Order of two Bloch levels at Γ in a body-centred tetragonal lattice with space group I4̄

A particle in the infinite continuum has H = −∇² + V, with

V = −0.5 C₁ − 0.3 C₂ − 0.3 C₃
C₁ = cos x cos y
C₂ = cos x cos z + cos y cos z
C₃ = cos(2x − y) sin z − cos(x + 2y) sin z

The coordinates are the phases bᵢ·r of the conventional cell's reciprocal basis, so ∇² = ∂x² + ∂y² + 1.5∂z², with energies in units of ħ²b₁²/2m. Reciprocal vectors G = (h, j, l) have integer entries with h + j + l even, and |G|² = h² + j² + 1.5l².

At Bloch vector k = (0, 0, 0), sector A is even under (x, y, z) → (−y, x, −z). Sector B is odd under (−y, x, −z). Bound their lowest levels, E_A and E_B, and Δ = E_B − E_A.

Bounds are rounded outwards (lower ones down, upper ones up), and each term in a sum's upper bound is rounded up. Percentages and bounds on Δ come from the printed numbers.

Term by term V ≥ −(0.5×1 + 0.3×2 + 0.3×2) = −1.7, and subdividing the cell proves V ≥ v = −1.11.

Sector A has symmetrized waves of kinetic energy 0, 2, 2.5, …, of which four are needed.

function | kinetic energy t | mean square
f₁ = 1 | 0 | 1
f₂ = cos x cos y | 2 | 1/4
f₃ = cos x cos z + cos y cos z | 2.5 | 1/2
f₄ = cos(2x − y) sin z − cos(x + 2y) sin z | 6.5 | 1/2

C₁f₁ = f₂
C₂f₁ = f₃
C₃f₁ = f₄
Vf₁ = −0.5 f₂ − 0.3 f₃ − 0.3 f₄

So f₁ has energy θ = 0, and squared couplings (after normalization) w₂ = 0.5²/4 = 0.0625, w₃ = 0.3²/2 = 0.045 and w₄ = 0.3²/2 = 0.045. Orthogonal to f₁, H ≥ t + v ≥ 2 − 1.11 = 0.89. By the Schur complement, any E below 0.89 with Σ w/(t + v − E) ≤ θ − E is a lower bound. At E = −0.11 the sum is 0.0625/1 + 0.045/1.5 + 0.045/5.5 ≤ 0.063 + 0.030 + 0.009 = 0.102, and θ − E = 0.11, so E_A ≥ −0.11. Temple's inequality, with variance Σw = 0.1525 and the second level at least 0.89, gives 0 − 0.1525/0.89 ≥ −0.18. V averages 0 in f₂, so f₁ + u f₂ has energy (−0.25 u + 0.5 u²)/(1 + 0.25 u²), and u = 0.25 gives E_A ≤ −0.03.

Sector B starts at t = 2, 2.5, 2.5, …, of which eight are needed.

function | t | mean square
g₁ = sin x sin y | 2 | 1/4
g₂ = cos x sin z + cos y sin z | 2.5 | 1/2
g₃ = cos(2x + y) cos z − cos(x − 2y) cos z | 6.5 | 1/2
g₄ = cos(2x + y) sin z + cos(x − 2y) sin z | 6.5 | 1/2
g₅ = cos(2x − y) cos z − cos(x + 2y) cos z | 6.5 | 1/2
g₆ = sin 2x sin 2y | 8 | 1/4
g₇ = cos 3x sin z + cos 3y sin z | 10.5 | 1/2
g₈ = cos(3x − 2y) sin z + cos(2x + 3y) sin z | 14.5 | 1/2

C₁g₁ = (1/4) g₆
C₂g₁ = −(1/4) g₃ + (1/4) g₅
C₃g₁ = (1/4) g₂ − (1/4) g₄ − (1/4) g₇ + (1/4) g₈
Vg₁ = −0.075 g₂ + 0.075 g₃ + 0.075 g₄ − 0.075 g₅ − 0.125 g₆ + 0.075 g₇ − 0.075 g₈

Here θ = 2, and w₂ = 0.075²×2 = 0.01125, w₃ = 0.075²×2 = 0.01125, w₄ = 0.075²×2 = 0.01125, w₅ = 0.075²×2 = 0.01125, w₆ = 0.125² = 0.015625, w₇ = 0.075²×2 = 0.01125 and w₈ = 0.075²×2 = 0.01125. E must stay below 2.5 − 1.11 = 1.39. At E = 1.37 the sum is 0.01125/0.02 + 0.03375/4.02 + 0.015625/5.52 + 0.01125/8.02 + 0.01125/12.02 ≤ 0.563 + 0.009 + 0.003 + 0.002 + 0.001 = 0.578, and θ − E = 0.63, so E_B ≥ 1.37. Temple fails, as 1.39 ≤ θ. V averages −0.25 in g₂, so g₁ + u g₂ has energy (2 − 0.3 u + 4.5 u²)/(1 + 2 u²), and u = 0.26 gives E_B ≤ 1.97.

So far 1.4 ≤ Δ ≤ 2.08, which already puts A lower. Now let P project on a sector's n functions of least kinetic energy, listed above or not. Ritz's upper bound ignores the rest. Schur's lower bound keeps the couplings to them, but lowers V to −1.11 among them. Aronszajn's lowers W = V + 1.11 ≥ 0 to WP(PWP)⁻¹PW, and also bounds the second level, which Temple's inequality needs.

sector | n | Ritz (upper) | Schur | Aronszajn | Temple | (upper − best lower)/splitting | time
A | 1 | 0.000 | −0.102 | −0.094 | −0.155 | 4.7% | 4 ms
A | 4 | −0.0552 | −0.0645 | −0.0643 | −0.0810 | 0.45% | 4 ms
A | 10 | −0.06274 | −0.06294 | −0.06294 | −0.06366 | 0.010% | 5 ms
A | 27 | −0.062906 | −0.062917 | −0.062917 | −0.062991 | 0.00055% | 7 ms
B | 1 | 2.00 | 1.37 | 1.38 | no bound | 31% | 5 ms
B | 3 | 1.962 | 1.943 | 1.943 | 1.680 | 0.95% | 5 ms
B | 9 | 1.9541 | 1.9453 | 1.9455 | 1.7784 | 0.43% | 5 ms
B | 20 | 1.94748 | 1.94652 | 1.94652 | 1.91231 | 0.048% | 5 ms
B | 44 | 1.9466069 | 1.9466051 | 1.9466051 | 1.9464830 | 9.0×10⁻⁵% | 10 ms

Hence 2.0095111 ≤ Δ ≤ 2.0095239, and A is lower. Among all the levels at this k (uncertified), E_A is band 1 and E_B is band 5.

First-order perturbation theory gives Δ = 2. Second order gives 0 − 0.0625/2 − 0.045/2.5 − 0.045/6.5 ≈ −0.05617 for A, which is provably too high, by about 0.34% of |Δ|. For B it gives 2 − 0.01125/0.5 − 0.03375/4.5 − 0.015625/6 − 0.01125/8.5 − 0.01125/12.5 ≈ 1.96517, which is provably too high, by about 0.92% of |Δ|.

Against E_B ≈ 1.94661, at n = 9 the Ritz value, 1.95404, is 0.00743 too high and the Schur bound, 1.94533, is 0.00128 too low. The omitted part of the state has mean kinetic energy 8.9 and mean potential −0.1 (uncertified), where the bound assumes −1.11. Giving every omitted function the least of their kinetic energies, 8, makes the Schur bound 1.94317, which multiplies its error by 2.7. Using the floor −1.7 instead makes the Schur bound 1.94431, which multiplies its error by 1.8.